Lowest level of a polyomino of 16 squares with free and attractive walls

· · A B C
· D E F ·
G H I J ·
K L M · ·
N O P · ·

In the union of these 16 unit squares, a particle has the energy ∫|∇ψ|² + ∮αψ², so that ∂ψ/∂n + αψ = 0 on the boundary. Here α = −0.5 along the right of MP, the right of FJ and the bottom of C; and α = 0 (free, or Neumann) on every other wall. Bound the lowest eigenvalue λ, in the continuum. Where is the coarse lower bound's slack?

Bounds are rounded outwards (lower ones down, upper ones up). Gaps come from the printed bounds.

A constant ψ gives λ ≤ (−0.5×5)/16 = −5/32. Along a straight run of squares, the energy per unit probability is at least the lowest level of an interval with the same length and end coefficients.

direction | runs | length | α at the ends | level ≥
along x | ABC | 3 | 0, 0 | 0
along x | DEF, KLM, NOP | 3 | −0.5, 0 | −0.2923
along x | GHIJ | 4 | −0.5, 0 | −0.2667
along y | AEIMP | 5 | 0, 0 | 0
along y | BFJ, GKN | 3 | 0, 0 | 0
along y | C | 1 | −0.5, 0 | −0.5956
along y | DHLO | 4 | 0, 0 | 0

No square's two runs are cheaper than C's, so slicing gives λ ≥ −0.5956.

From above, try a piecewise bilinear ψ with these corner values:

 ·  ·  9 11 14 15
 ·  7  8 11 16 20
 5  6  8 11 18  ·
 5  6  8 12 19  ·
 5  6  8 13  ·  ·
 5  6  8 13  ·  ·

Summed over A to P, ∫|∇ψ|² = (40 + 106 + 120 + 16 + 54 + 226 + 6 + 24 + 76 + 300 + 6 + 24 + 124 + 6 + 24 + 150)/6 = 217 and ∫ψ² = (3442 + 6136 + 9564 + 1900 + 3276 + 7168 + 1092 + 1776 + 3460 + 8250 + 1092 + 1776 + 3844 + 1092 + 1776 + 4044)/36 = 1658. The integral of ψ² is 3847/3 where α = −0.5. So λ ≤ −2545/9948 ≤ −0.2558.

Hersch's method gives each shared edge its own number p, and adds p∫ψ² over that edge to the energy on one side and −p∫ψ² on the other, which changes nothing in total. Each square then separates into intervals with these Robin coefficients at their ends (α at walls), and λ is at least the lowest square's level. The table gives each interval's two coefficients and its ground state, with rounded constants and coordinates measured within the square, and adds up the exact levels, each rounded down.

square | x ends: ground state | y ends: ground state | level ≥
A | (0, −0.309): cosh(0.586x) | (0.075, 0): cos(0.270(1−y)) | −0.3437 + 0.0731 = −0.2706
B | (0.309, −0.365): cosh(0.415x + 0.96) | (−0.096, 0): cosh(0.315(1−y)) | −0.1720 − 0.0992 = −0.2712
C | (0.365, 0): cos(0.570(1−x)) | (−0.5, 0): cosh(0.772(1−y)) | 0.3246 − 0.5956 = −0.2710
D | (0, −0.313): cosh(0.590x) | (0.08, 0): cos(0.279(1−y)) | −0.3486 + 0.0779 = −0.2707
E | (0.313, −0.371): cosh(0.421x + 0.96) | (−0.017, −0.075): cosh(0.306y − 0.056) | −0.1776 − 0.0936 = −0.2712
F | (0.371, −0.5): cosh(0.573x + 0.77) | (−0.034, 0.096): cos(0.240y + 0.14) | −0.3284 + 0.0575 = −0.2709
G | (0, −0.255): cosh(0.527x) | (0.007, 0): cos(0.0836(1−y)) | −0.2783 + 0.0069 = −0.2714
H | (0.255, −0.34): cosh(0.420x + 0.70) | (−0.012, −0.08): cosh(0.306y − 0.039) | −0.1767 − 0.0940 = −0.2707
I | (0.34, −0.409): cosh(0.461x + 0.94) | (−0.073, 0.017): cosh(0.242(1−y) + 0.071) | −0.2129 − 0.0584 = −0.2713
J | (0.409, −0.5): cosh(0.552x + 0.95) | (0, 0.034): cos(0.183y) | −0.3046 + 0.0336 = −0.2710
K | (0, −0.24): cosh(0.510x) | (−0.003, −0.007): cosh(0.100y − 0.030) | −0.2605 − 0.0101 = −0.2706
L | (0.24, −0.396): cosh(0.514x + 0.51) | (−0.018, 0.012): cosh(0.0789(1−y) + 0.15) | −0.2646 − 0.0063 = −0.2709
M | (0.396, −0.5): cosh(0.559x + 0.88) | (−0.028, 0.073): cos(0.206y + 0.14) | −0.3127 + 0.0423 = −0.2704
N | (0, −0.251): cosh(0.523x) | (0, 0.003): cos(0.0547y) | −0.2735 + 0.0029 = −0.2706
O | (0.251, −0.419): cosh(0.538x + 0.51) | (0, 0.018): cos(0.134y) | −0.2891 + 0.0178 = −0.2713
P | (0.419, −0.5): cosh(0.546x + 1.0) | (0, 0.028): cos(0.167y) | −0.2985 + 0.0277 = −0.2708

Hence λ ≥ −0.2714, set by G. Subdividing tightens this. Each row below uses the optimal p on its grid for the lower bound, and Rayleigh–Ritz with piecewise biquadratic functions for the upper one. Graded parts grow as 1:3:5:… from both ends.

parts per side | numbers p | functions | lower | upper | gap/(−upper) | time
1 | 22 | 85 | −0.2709 | −0.2687 | 0.82% | 6 ms
2 equal | 108 | 297 | −0.26968 | −0.26894 | 0.28% | 10 ms
4 graded | 472 | 1105 | −0.26924 | −0.26901 | 0.085% | 30 ms
8 graded | 1968 | 4257 | −0.269089 | −0.269029 | 0.022% | 0.1 s
16 graded | 8032 | 16705 | −0.269047 | −0.269031 | 0.0059% | 0.5 s

With undivided squares, the best p makes all 16 levels equal, and their Lagrange multipliers act as probabilities. On the best trial state the 16 inequalities have a total slack of −0.269031 − (−0.2709) ≈ 0.0019. The shares, uncertified, are:

square | multiplier | trial probability | slack
C | 18.4% | 17.9% | 29.0%
J | 12.9% | 13.1% | 1.3%
F | 12.0% | 12.1% | 2.5%
B | 10.4% | 10.1% | 36.9%
P | 6.6% | 6.7% | 0.1%
M | 6.2% | 6.3% | 2.4%
A | 6.0% | 5.7% | 10.6%
I | 5.5% | 5.6% | 1.6%
E | 5.4% | 5.5% | 8.5%
D | 3.1% | 3.1% | 3.6%
O | 2.8% | 2.9% | 0.1%
L | 2.8% | 2.8% | 0.3%
H | 2.8% | 2.8% | 2.3%
G | 1.7% | 1.8% | 0.8%
K, N (each) | 1.7% | 1.8% | <0.1%